A particle in a polyiamond of 24 triangles

·· ·· ·· ·· ·· ▲A ▼B ▲C
·· ▼D ▲E ▼F ▲G ▼H ▲I ▼J
▼K ▲L ▼M ▲N ▼O ▲P ▼Q ▲R
·· ▼S ▲T ▼U ▲V ▼W ·· ▼X

These equilateral triangles of side 1 are joined along their common edges. Bound the lowest eigenvalue λ₁ of the continuum −∇² with hard walls. How fast do the bounds converge?

Bounds are rounded outwards (lower ones down, upper ones up), and the tabulated levels μ are rounded down. Gaps and errors come from the printed numbers.

The area is 6√3, so Faber–Krahn gives λ₁ ≥ 1.748. Along the three lattice directions, chord lengths ℓ are at most (4, 4, 3) in G, H, I, N, O, P and Q; (4, 3, 3) in E, F, M, U, V and W; (4, 4, 2) in J. Each chord costs at least π²/ℓ², |∇ψ|² is 2/3 of the three squared derivatives' sum, and no triangle, listed or not, has a smaller Σ1/ℓ² than the first, so λ₁ ≥ (2π²/3)(1/16 + 1/16 + 1/9) ≥ 1.553.

Crouzeix–Raviart functions are linear on each triangle and match only at edge midpoints. Their lowest level μ obeys μu = 16u − 4s, where s sums u over the other edges of an edge's two triangles. By Collatz–Wielandt, the largest s/u for any positive u on the 28 inner edges bounds μ from below:

edge | u | s | s/u ≤
AB | 14 | 39 + 8 = 47 | 3.358
AH | 39 | 14 + 66 + 56 = 136 | 3.488
BC | 8 | 14 + 13 = 27 | 3.375
CJ | 13 | 8 + 36 = 44 | 3.385
DE | 27 | 39 + 55 = 94 | 3.482
EF | 39 | 27 + 55 + 54 = 136 | 3.488
EM | 55 | 27 + 39 + 51 + 75 = 192 | 3.491
FG | 54 | 39 + 66 + 82 = 187 | 3.463
GH | 66 | 39 + 54 + 82 + 56 = 231 | 3.500
GO | 82 | 54 + 66 + 87 + 80 = 287 | 3.500
HI | 56 | 39 + 66 + 36 + 55 = 196 | 3.500
IJ | 36 | 13 + 56 + 55 = 124 | 3.445
IQ | 55 | 56 + 36 + 63 + 37 = 192 | 3.491
KL | 22 | 51 + 26 = 77 | 3.500
LM | 51 | 55 + 22 + 26 + 75 = 178 | 3.491
LS | 26 | 22 + 51 + 18 = 91 | 3.500
MN | 75 | 55 + 51 + 87 + 67 = 260 | 3.467
NO | 87 | 82 + 75 + 67 + 80 = 304 | 3.495
NU | 67 | 75 + 87 + 35 + 36 = 233 | 3.478
OP | 80 | 82 + 87 + 63 + 48 = 280 | 3.500
PQ | 63 | 55 + 80 + 48 + 37 = 220 | 3.493
PW | 48 | 80 + 63 + 24 = 167 | 3.480
QR | 37 | 55 + 63 + 11 = 129 | 3.487
RX | 11 | 37 | 3.364
ST | 18 | 26 + 35 = 61 | 3.389
TU | 35 | 67 + 18 + 36 = 121 | 3.458
UV | 36 | 67 + 35 + 24 = 126 | 3.500
VW | 24 | 48 + 36 = 84 | 3.500

So μ ≥ 16 − 4×7/2 = 2, from GH, GO, HI, KL, LS, OP, UV and VW. Liu's bound 1/λ₁ ≤ 1/μ + (0.1893h)² allows for what such functions miss on triangles of side h. With h = 1 it gives λ₁ ≥ 1.866. From above, take a continuous piecewise linear ψ with these values on the lattice with h = 1/2, where dots lie on the wall:

                         ·   ·   ·
                       ·   3   2   ·
     ·   ·   ·   ·   ·   6   6   3   ·
       ·   4   8  11  12  11   6   ·
 ·   ·   ·  11  17  18  16   9   ·
   ·   3  10  17  20  18  11   4   ·
     ·   6  12  16  16  10   ·   1   ·
       ·   5   8   9   7   ·   ·   ·
         ·   ·   ·   ·   ·       ·

With Σψ² = 3938 and Σψψ′ = 10023 over neighbouring pairs, λ₁ ≤ 32(11814 − 10023)/(11814 + 10023) ≤ 2.625. On finer meshes, the same two methods give:

h | edges | μ | lower | upper | gap/upper | time
1/2 | 128 | 2.27069 | 2.2254 | 2.6170 | 15% | 7 ms
1/4 | 544 | 2.354759 | 2.3424 | 2.4766 | 5.4% | 10 ms
1/8 | 2240 | 2.386768 | 2.38358 | 2.43201 | 2.0% | 30 ms
1/16 | 9088 | 2.399147 | 2.39834 | 2.41666 | 0.76% | 0.3 s (also bounding λ₂ to λ₅)

Given λ₂ ≥ 4.52 from the last mesh, Lehmann–Goerisch with 2129 quartic functions narrows this to 2.407368 ≤ λ₁ ≤ 2.407450.

Against λ₁ ≈ 2.40741, halving h divides the lower bound's error by 2.80, 2.73 and 2.63 in turn, and the upper bound's by 3.03, 2.81 and 2.66. The widest corners are 300°, where ψ grows as r^(3/5), so the factor should tend to 2^(6/5) = 2.30 rather than 4.